Which excitation classes a density-matrix bound needs: the cyanide ion (CN⁻), (10e, 8o)

The bond length is set to 1.18 Å. H is the Coulomb Hamiltonian of 10 electrons in the 8 natural orbitals of a ¹A₁ CASSCF/STO-3G solution, with 2 inner orbitals (2 a₁) kept full. This finite model is defined by its integrals in double precision, and its lower bounds say nothing about the continuum.

Orbitals (C2v labels; main atomic weights):
1 (a₁): σ; N 2s 75%, C 2s 16%
2 (a₁): σ; C 2s 51%, N 2p 48%
3 (a₁): σ; C 2p 63%, N 2p 20%
4 (b₁), 5 (b₂): π; N 2p 59%, C 2p 41%
6 (b₁), 7 (b₂): π*; C 2p 59%, N 2p 41%
8 (a₁): σ*; C 2p 36%, N 2p 24%, N 2s 20%

The determinant Φ with occupations |22222000⟩ lies at −90.9362 hartree. E is H's lowest singlet eigenvalue, in millihartree (mEh) from there, and −E will be called the correlation energy. If operators are sorted by whether each index is filled or empty in Φ, which classes tighten the lower bound?

Energy bounds are rounded outwards (lower ones down, upper ones up). The gaps and percentages that follow come from the printed numbers.

⟨H⟩ is linear in the one- and two-electron density matrices (the moments), so its minimum under conditions that every state obeys is a lower bound, here certified in interval arithmetic. The minimizing moments are called the optimum. With annihilators a, occupations n = a†a and their total N, ⟨B†B⟩ ≥ 0 for any linear combination B of monomials aa (D), a†a† (Q) or a†a (G). For aaa (T1) or a†aa (T2), the three-electron terms cancel in ⟨B†B + BB†⟩ ≥ 0. The moments are spin-invariant, and obey the sum rules ⟨X(N − 10)⟩ = ⟨XS_z⟩ = 0 for X = 1 or a†a.

Full CI (328 ¹A₁ functions) gives a state Ψ with the leading weights |22222000⟩ 0.917, |22211110⟩ 0.021, |22202200⟩ 0.017, |22220020⟩ 0.017, |22112101⟩ 0.0042, |22121011⟩ 0.0042 and occupations 1.996, 1.986, 1.981, 1.932, 1.932, 0.076, 0.076, 0.020. Ψ proves E ≤ −144.728 and is numerically exact, so a lower bound's gap to that is its own slack. DQG gives E ≥ −156.12 in 0.3 s, a gap of 11.392 mEh, or 7.9% of the correlation energy.

Write o for an annihilator on the filled orbitals 1, 2, 3, 4 and 5, and v for one on the empty 6, 7 and 8. The column Φ has ⟨B†B⟩, or ⟨B†B + BB†⟩, in Φ for a monomial B on distinct spin orbitals. Moments are uncertified. Barring one class of monomials from the B of DQG gives:
class | monomials | Φ | E ≥ without it | factor on the gap
oo (D) | C(10,2) = 45 | 1 | −159.76 | ×1.32
ov (D) | 10×6 = 60 | 0 | −156.15 | ×1.00
vv (D) | C(6,2) = 15 | 0 | −159.76 | ×1.32
o†o† (Q) | C(10,2) = 45 | 0 | −187.0 | ×3.71
o†v† (Q) | 10×6 = 60 | 0 | −167.2 | ×1.97
v†v† (Q) | C(6,2) = 15 | 1 | −179.4 | ×3.04
o†o (G) | 10×10 = 100 | 0 | −222.5 | ×6.83
o†v (G) | 10×6 = 60 | 0 | −783 | ×56.0
v†o (G) | 6×10 = 60 | 1 | −767 | ×54.6
v†v (G) | 6×6 = 36 | 0 | −167.8 | ×2.03

Without vv, the optimum violates D, for example on orbitals 4 [π] and 6, 7 [π*]. Take B₁ = a₄↓a₄↑, B₂ = a₆↓a₆↑ and B₃ = a₇↓a₇↑.
rounded mean of | Ψ | optimum
B₁†B₁ = n₄↑n₄↓ | 0.9516 | 0.9497
B₂†B₂ = n₆↑n₆↓ | 0.0237 | 0.0257
B₃†B₃ = n₇↑n₇↓ | 0.0237 | 0.0257
B₁†B₂ = a†₄↑a†₄↓a₆↓a₆↑ | −0.1311 | −0.1485
B₁†B₃ = a†₄↑a†₄↓a₇↓a₇↑ | −0.0128 | −0.0199
B₂†B₃ = a†₆↑a†₆↓a₇↓a₇↑ | 0.0074 | −0.0104
For B = B₁ + 5B₂ + 2B₃, the last column gives ⟨B†B⟩ = 0.9497 + 25×0.0257 + 4×0.0257 − 10×0.1485 − 4×0.0199 − 20×0.0104 = −0.0776, against 0.4247 in Ψ.

Without o†o†, the optimum violates Q, for example on orbitals 4 [π] and 6 [π*]. Take B₁ = a†₆↑a†₆↓ and B₂ = a†₄↑a†₄↓.
rounded mean of | Ψ | optimum
B₁†B₁ = (1−n₆↑)(1−n₆↓) = 1 − n₆↑ − n₆↓ + n₆↑n₆↓ | 0.947 | 0.925
B₂†B₂ = (1−n₄↑)(1−n₄↓) = 1 − n₄↑ − n₄↓ + n₄↑n₄↓ | 0.019 | 0.015
B₁†B₂ = a₆↓a₆↑a†₄↑a†₄↓ = a†₄↑a†₄↓a₆↓a₆↑ | −0.131 | −0.169
In the last column the cross term's size exceeds the Cauchy–Schwarz limit √(0.925×0.015) = 0.118. For B = B₁ + 4B₂, ⟨B†B⟩ = 0.925 + 16×0.015 − 8×0.169 = −0.187, against 0.203 in Ψ.

Without o†v, the optimum violates G, for example on orbitals 4, 5 [π] and 6, 7 [π*]. Take B₁ = a†₇↑a₅↑, B₂ = a†₇↓a₅↓ and B₃ = a†₄↑a₆↑.
rounded mean of | Ψ | optimum
B₁†B₁ = n₅↑(1−n₇↑) = n₅↑ − n₅↑n₇↑ | 0.960 | 0.838
B₂†B₂ = n₅↓(1−n₇↓) = n₅↓ − n₅↓n₇↓ | 0.960 | 0.838
B₃†B₃ = (1−n₄↑)n₆↑ = n₆↑ − n₄↑n₆↑ | 0.032 | 0.149
B₁†B₂ = a†₅↑a₇↑a†₇↓a₅↓ = −a†₅↑a†₇↓a₇↑a₅↓ | 0.012 | 0.004
B₁†B₃ = a†₅↑a₇↑a†₄↑a₆↑ = a†₄↑a†₅↑a₇↑a₆↑ | −0.052 | −0.347
B₂†B₃ = a†₅↓a₇↓a†₄↑a₆↑ = a†₄↑a†₅↓a₇↓a₆↑ | −0.085 | −0.347
For B = B₁ + B₂ + 2B₃, the last column gives ⟨B†B⟩ = 0.838 + 0.838 + 4×0.149 + 2×0.004 − 4×0.347 − 4×0.347 = −0.496, against 1.524 in Ψ.

Now add one three-index class to DQG. An eigenvalue is the least value of a condition's mean square over B with coefficients of norm 1, here at the DQG optimum (– if above −10⁻⁵).
class | monomials | Φ | eigenvalue | E ≥ | gap closed
ooo (T1) | C(10,3) = 120 | 1 | – | −156.12 | 0%
oov (T1) | C(10,2)×6 = 270 | 0 | −0.0028 | −155.06 | 9.3%
ovv (T1) | 10×C(6,2) = 150 | 0 | −0.00072 | −156.05 | 0.6%
vvv (T1) | C(6,3) = 20 | 1 | – | −156.12 | 0%
o†oo (T2) | 10×C(10,2) = 450 | 0 | −0.0014 | −155.83 | 2.5%
o†ov (T2) | 10×10×6 = 600 | 0 | −0.0055 | −153.35 | 24%
o†vv (T2) | 10×C(6,2) = 150 | 1 | – | −156.12 | 0%
v†oo (T2) | 6×C(10,2) = 270 | 1 | – | −156.12 | 0%
v†ov (T2) | 6×10×6 = 360 | 0 | −0.0039 | −155.50 | 5.4%
v†vv (T2) | 6×C(6,2) = 90 | 0 | – | −156.12 | 0%

Within o†ov, the DQG optimum violates T2, for example on orbitals 4, 5 [π] and 7 [π*]. Take B₁ = a†₄↓a₇↓a₅↑ and B₂ = a†₄↑a₇↑a₅↑ (braces are anticommutators).
rounded mean of | Ψ | DQG
{B₁†, B₁} = (1−n₄↓)n₅↑n₇↓ + n₄↓(1−n₅↑)(1−n₇↓) = n₄↓ − n₄↓n₅↑ − n₄↓n₇↓ + n₅↑n₇↓ | 0.0093 | 0.0047
{B₂†, B₂} = (1−n₄↑)n₅↑n₇↑ + n₄↑(1−n₅↑)(1−n₇↑) | 0.0033 | 0.0044
{B₁†, B₂} = −[n₅↑ + (1−n₅↑)]a†₄↑a†₇↓a₇↑a₄↓ = −a†₄↑a†₇↓a₇↑a₄↓ | −0.0034 | −0.0064
In the last column the cross term's size exceeds the Cauchy–Schwarz limit √(0.0047×0.0044) = 0.0045. For B = B₁ + B₂, ⟨B†B + BB†⟩ = 0.0047 + 0.0044 − 2×0.0064 = −0.0037, against 0.0058 in Ψ. Alone, this 2×2 block gives E ≥ −156.07, closing 0.4% of the gap.

Two classes in the same B also bring their cross terms. The best six of the 21 pairs within T1 or T2:
pair | their separate shares | E ≥ | gap closed
o†oo with v†ov | 2.5% and 5.4% | −152.15 | 35%
o†ov with v†vv | 24% and 0% | −152.19 | 34%
o†oo with o†ov | 2.5% and 24% | −152.30 | 34%
o†ov with v†oo | 24% and 0% | −152.38 | 33%
o†ov with v†ov | 24% and 5.4% | −152.80 | 29%
o†ov with o†vv | 24% and 0% | −153.34 | 24%

Across o†oo and v†ov, the DQG optimum violates T2, for example on orbitals 4, 5 [π] and 6 [π*]. Take B₁ = a†₅↓a₅↑a₄↑ and B₂ = a†₆↓a₆↑a₄↑.
rounded mean of | Ψ | DQG
{B₁†, B₁} = n₄↑n₅↑(1−n₅↓) + (1−n₄↑)(1−n₅↑)n₅↓ = n₅↓ + n₄↑n₅↑ − n₄↑n₅↓ − n₅↑n₅↓ | 0.0090 | 0.0058
{B₂†, B₂} = n₄↑n₆↑(1−n₆↓) + (1−n₄↑)(1−n₆↑)n₆↓ | 0.0030 | 0.0048
{B₁†, B₂} = [n₄↑ + (1−n₄↑)]a†₅↑a†₆↓a₆↑a₅↓ = a†₅↑a†₆↓a₆↑a₅↓ | 0.0034 | 0.0064
In the last column the cross term's size exceeds the Cauchy–Schwarz limit √(0.0058×0.0048) = 0.0053. For B = B₁ − B₂, ⟨B†B + BB†⟩ = 0.0058 + 0.0048 − 2×0.0064 = −0.0022, against 0.0052 in Ψ. Alone, this 2×2 block gains next to nothing.

Across o†ov and v†vv, the DQG optimum violates T2, for example on orbitals 4, 5 [π] and 6, 7 [π*]. Take B₁ = a†₆↓a₇↓a₇↑ and B₂ = a†₄↓a₇↓a₅↑.
rounded mean of | Ψ | DQG
{B₁†, B₁} = (1−n₆↓)n₇↑n₇↓ + n₆↓(1−n₇↑)(1−n₇↓) = n₆↓ − n₆↓n₇↑ − n₆↓n₇↓ + n₇↑n₇↓ | 0.0461 | 0.0450
{B₂†, B₂} = (1−n₄↓)n₅↑n₇↓ + n₄↓(1−n₅↑)(1−n₇↓) | 0.0093 | 0.0047
{B₁†, B₂} = [n₇↓ + (1−n₇↓)]a†₄↓a†₇↑a₆↓a₅↑ = a†₄↓a†₇↑a₆↓a₅↑ | −0.0161 | −0.0170
In the last column the cross term's size exceeds the Cauchy–Schwarz limit √(0.0450×0.0047) = 0.0145. For B = B₁ + 3B₂, ⟨B†B + BB†⟩ = 0.0450 + 9×0.0047 − 6×0.0170 = −0.0147, against 0.0332 in Ψ. Alone, this 2×2 block gives E ≥ −156.09, closing 0.3% of the gap.

From the best pair, classes are added according to the eigenvalue that they expose at the last optimum.
added | eigenvalue | spin-adapted operators | E ≥ | gap over −E | DQG gap closed | seconds
o†oo, v†ov | −0.0060 | 310 | −152.15 | 5.1% | 35% | 0.9
o†ov | −0.0021 | 535 | −150.56 | 4.0% | 49% | 1.7
o†vv | −0.0016 | 595 | −147.68 | 2.0% | 74% | 2.2
v†oo | −0.0011 | 700 | −146.674 | 1.3% | 83% | 2.7
v†vv | −0.00067 | 736 | −145.843 | 0.77% | 90% | 3.0
ooo, oov, ovv, vvv | not calculated | 960 | −145.843 | 0.77% | 90% | 3.0

With 32% of the operators, o†oo and v†ov bring 39% of what all of T1 and T2 bring.